A moment hierarchy for spins 3/2 on a cuboctahedron

All 12 sites have spin s = 3/2. H = Σ J Sᵢ·Sⱼ over 24 bonds:
J = 1 on the path 1–2–…–12, 1–3, 1–6, 1–7, 2–8, 2–9, 3–5, 4–9, 4–10, 5–11, 6–11, 7–12, 8–12, 10–12
It has 1.7×10⁷ states and 48 site symmetries. Enclose its ground-state energy E₀.

Bounds are rounded outwards (lower ones down, upper ones up). Gaps and percentages come from the printed bounds.

Luttinger–Tisza. The matrix J has det(x − J) = x³(x + 2)⁵(x − 2)³(x − 4). Its lowest eigenvalue is −2 (5-fold), so J + μ ⪰ 0 for μ = 2. Then H + ½Σ μSᵢ² is a sum of squares, and E₀ ≥ −½Σ μ s(s+1) = −½(12×2×3.75) ≥ −45.000. With s² instead, unentangled states have ⟨H⟩ ≥ −27.000.

Or split H into solvable pieces and their symmetry images, and add up the minima. S(A) sums the spins on the sites A:
  0.5 S(1,2,3)² ≥ 0.5×(1/2)×(3/2) = 0.375 [8 images]
Subtract the squares' s(s+1) terms, 12×3.75 = 45. So E₀ ≥ 8×0.375 − 45 = −42. Luttinger–Tisza's optimum would make 0.5 S(1,2,3)² ≈ 0.00, below its minimum.

From above, couple spins of sizes a and b to c (a ⊗ b → c), step by step. In a coupled state Sᵢ acts as gᵢS(A) (projection theorem), with g = 1 at first. Joining A to B adds the energy K times the product S(A)·S(B), where K = Σ J gᵢgⱼ over the bonds between them:
  Align S(1,8) to 3: g = 1/2.
  Align S(2,7) to 3: g = 1/2.
  Align S(3,6,9,12) to 6: g = 1/4.
  Align S(4,11) to 3: g = 1/2.
  Align S(5,10) to 3: g = 1/2.
  S(4,11) with S(5,10), 3 ⊗ 3 → 3: product (12 − 12 − 12)/2 = −6, K = 4×1×(1/2)×(1/2) = 1, energy −6; g scales by 1/2 and 1/2.
  S(1,8) with S(2,7), 3 ⊗ 3 → 3: product (12 − 12 − 12)/2 = −6, K = 4×1×(1/2)×(1/2) = 1, energy −6; g scales by 1/2 and 1/2.
  S(1,2,7,8) with S(4,5,10,11), 3 ⊗ 3 → 6: product (42 − 12 − 12)/2 = 9, K = 0, energy 0; g scales by 1/2 and 1/2.
  S(1,2,4,5,7,8,10,11) with S(3,6,9,12), 6 ⊗ 6 → 0: product (0 − 42 − 42)/2 = −42, K = 16×1×(1/8)×(1/4) = 0.5, energy −21.
So E₀ ≤ −2×6 − 21 = −33, with S = 0.

Matrix-product states of spin 0 keeping 10, 30, 100 and 300 multiplets (7 s) certify E₀ ≤ −34.380, −34.975, −35.096 and −35.106. From below, minimize ⟨H⟩ over moments that obey ⟨O†O⟩ ≥ 0 for O in a growing span of operators, and two commutator conditions that any ground state meets. Quadratics are Sᵢ·Sⱼ, Sᵢ×Sⱼ and the symmetric traceless tensors SᵢᵃSⱼᵇ (also with i = j). Gaps are relative to the best trial energy, −35.106:
  the identity and the 12 spins, which is Luttinger–Tisza with the best μ (4 moments, <0.1 s): E₀ ≥ −45.000, gap 28%
  + quadratics on the 24 bonds (39 moments, <0.1 s): E₀ ≥ −38.118, gap 8.6%
  + quadratics on 60 pairs within distance 2 (73 moments, 0.1 s): E₀ ≥ −37.913, gap 8.0%
  + quadratics on all 66 pairs (73 moments, 0.1 s): E₀ ≥ −37.823, gap 7.7%
  + ⟨[H, Sᵢ·Sⱼ×Sₖ]⟩ = 0 (73 moments, <0.1 s): E₀ ≥ −37.803, gap 7.7%
  + ⟨[O†, [H, O]]⟩ ≥ 0 (73 moments, 0.4 s): E₀ ≥ −37.184, gap 5.9%
  + Sᵢ(Sⱼ·Sₖ) and Sᵢ·Sⱼ×Sₖ on connected sites (489 moments, 1 s): E₀ ≥ −36.297, gap 3.4%
So −3.0248 ≤ E₀/12 ≤ −2.9255. Entanglement gains at least −27 + 35.106 = 8.106, and the enclosure's width, 1.191, is 15% of that.

The quadratics gain 7.177 in reaching −37.823. That bound falls to −38.613 (11% of the gain lost) without Sᵢ·Sⱼ, falls to −43.850 (84% of the gain lost) without Sᵢ×Sⱼ and falls to −37.928 (1% of the gain lost) without the tensors.

Uncertified mean ⟨Sᵢ·Sⱼ⟩ in the last relaxation (trial state in brackets):
  distance 1: −1.51 (−1.46) on 24 pairs like 1–2
  distance 2: 0.24 (−0.50) on 24 pairs like 1–4, 0.91 (1.56) on 12 pairs like 1–5
  distance 3: −0.49 (0.98) on 6 pairs like 1–10
The pieces' gap of 20% arises as the trial state's unrounded correlations give 0.5 S(1,2,3)² ≈ 1.24 against 0.375.

With ⟨H⟩ at most the trial energy, quadratics and commutators certify that in any ground state ⟨Sᵢ·Sⱼ⟩, averaged over the 24 pairs like 1–4, is in [−0.99, 1.14], which leaves its sign open. Likewise S(S+1) ≤ 9.3, so the total spin is at most 2.